Bounds along a uniform stretch of Be₂H⁷⁺ (isosceles triangle with apex angle 120°)

Two electrons move in the continuum around fixed nuclei: Be(1) and Be(2) are each a distance R from H, at an angle of 120°. In atomic units Ĥ = h₁ + h₂ + 1/r₁₂ + 17.2376…/R, with h = −∇²/2 − 4/r_Be(1) − 1/r_H − 4/r_Be(2), and the last term of Ĥ is the Coulomb energy among the centres. A third electron is also added, with its own h and repulsions. The point group is C2v, with Be(1) at (0, 0.87, −0.06)R, H at (0, 0, 0.44)R and Be(2) at (0, −0.87, −0.06)R. Enclose the lowest singlet, triplet, doublet and quartet at R = 0.5, 0.8 and 1.5, and the two-electron levels between those sizes.

Bounds are rounded outwards (lower ones down, upper ones up), with a²L rounded down and the tangents' coefficients up. Gaps come from the printed numbers.

Certified lower bounds on the lowest few levels of h are:

R | 1a₁ | 1b₂ | 2a₁ | 3a₁ | 1b₁
0.5 | −15.900 | −13.022 | −7.504 | −5.966 | −7.264
0.8 | −12.544 | −11.902 | −6.793 | −5.939 | −5.983
1.5 | −10.225 | −10.215 | −5.504 | −4.421 | −4.337

The electrons' repulsion is positive, so filling those levels gives a lower bound, called bare. Bazley's bound restores part of the repulsion, by the Cauchy–Schwarz inequality 1/r₁₂ ≥ (Q r₁₂ Q)⁻¹ on a set Q of orbital pairs. Correlated Gaussians give the upper bound. If that lies below Bazley's bound ρ on the next level of the same symmetry (or a later one, if several are treated together), their residual, weighted by the inverse kinetic energy, gives a third lower bound (Temple and Lehmann). The lowest singlet has no node and so is totally symmetric, while for other spins the lower bounds are taken over every symmetry and Gaussians are tried in the likeliest. The leading configurations' weights are uncertified. These first tables omit the Coulomb energy among the centres, and give in brackets the gap to the upper bound as a share of the trial function's mean electron repulsion W.

R | lowest singlet found | W | bare | Bazley | ρ | best enclosure
0.5 | ¹A₁ (1a₁)² 98% | 1.795 | −31.800 | −29.973 (5.7%) | −24.282 | [−29.8706145, −29.8705917] (0.0013%)
0.8 | ¹A₁ (1a₁)² 82%, (1b₂)² 17% | 0.948 | −25.088 | −23.922 (2.6%) | −22.044 | [−23.8971698, −23.8971221] (0.0050%)
1.5 | ¹A₁ (1a₁)² 50%, (1b₂)² 49% | 0.390 | −20.450 | −20.050 (2.0%) | −18.327 | [−20.0421566, −20.0421346] (0.0056%)

R | lowest triplet found | W | bare | Bazley | ρ | best enclosure
0.5 | ³B₂ 1a₁ 1b₂ over 99% | 1.201 | −28.922 | −27.720 (2.0%) | −19.947 | [−27.6955976, −27.6955857] (0.00099%)
0.8 | ³B₂ 1a₁ 1b₂ over 99% | 0.772 | −24.446 | −23.669 (0.80%) | −17.699 | [−23.6628851, −23.6628471] (0.0049%)
1.5 | ³B₂ 1a₁ 1b₂ over 99% | 0.390 | −20.440 | −20.050 (2.0%) | −15.044 | [−20.04206408, −20.04205681] (0.0019%)

R | lowest doublet found | W | bare | Bazley | ρ | best enclosure
0.5 | ²B₂ | 4.859 | −44.822 | −40.025 (5.4%) | −33.26 | [−39.7743, −39.7629] (0.23%)
0.8 | ²B₂ | 3.707 | −36.990 | −33.316 (5.1%) | −28.182 | [−33.1374, −33.1257] (0.32%)
1.5 | ²B₂ | 2.952 | −30.665 | −27.777 (7.9%) | −24.084 | [−27.756, −27.543846] (7.2%)

R | lowest quartet found | W | bare | Bazley | ρ | best enclosure
0.5 | ⁴B₂ | 3.419 | −36.426 | −32.942 (2.2%) | −31.89 | [−32.942, −32.867] (2.2%)
0.8 | ⁴B₂ | 2.733 | −31.239 | −28.453 (1.5%) | −27.74 | [−28.453, −28.413] (1.5%)
1.5 | ⁴B₂ | 1.761 | −25.944 | −24.170 (1.5%) | −23.197 | [−24.14764, −24.14300] (0.26%)

R | triplet − singlet with Bazley's bounds | with the best
0.5 | [2.1505917, 2.2774143] | [2.1749941, 2.1750288]
0.8 | [0.2281221, 0.2591529] | [0.2342370, 0.2343227]
1.5 | [−0.0078654, 0.00794319] | [0.00007052, 0.00009979]

Scaling lengths by R turns R²Ĥ into a kinetic energy plus R times a fixed potential, so for the total energy R²E is concave. At each size a, adding the centres' unrounded energy gives totals L ≤ E ≤ U. Chords of a²L bound R²E from below, and the trial function, of kinetic energy T, gives the tangent a²T + a(U − T)R from above. U is raised by 0.0001, which covers the rounding of T for R ≥ a/2.

a | singlet [L, U] | T | a²L | tangent | halfway to the next size
0.5 | [4.6045, 4.6048] | 14.2925 | 1.1511 | 3.5732 − 4.8438R | E(0.65) ∈ [−0.5, 1.1]
0.8 | [−2.3502, −2.3500] | 14.5198 | −1.5042 | 9.2927 − 13.4958R | E(1.15) ∈ [−7.9, −4.8]
1.5 | [−8.5505, −8.5502] | 15.9522 | −19.2387 | 35.8925 − 36.7536R | —

a | triplet [L, U] | T | a²L | tangent | halfway to the next size
0.5 | [6.7796, 6.7798] | 18.5985 | 1.6949 | 4.6497 − 5.9093R | E(0.65) ∈ [0.4, 2.0]
0.8 | [−2.1159, −2.1157] | 16.0368 | −1.3542 | 10.2636 − 14.5220R | E(1.15) ∈ [−7.8, −4.8]
1.5 | [−8.5504, −8.5502] | 15.9536 | −19.2384 | 35.8956 − 36.7557R | —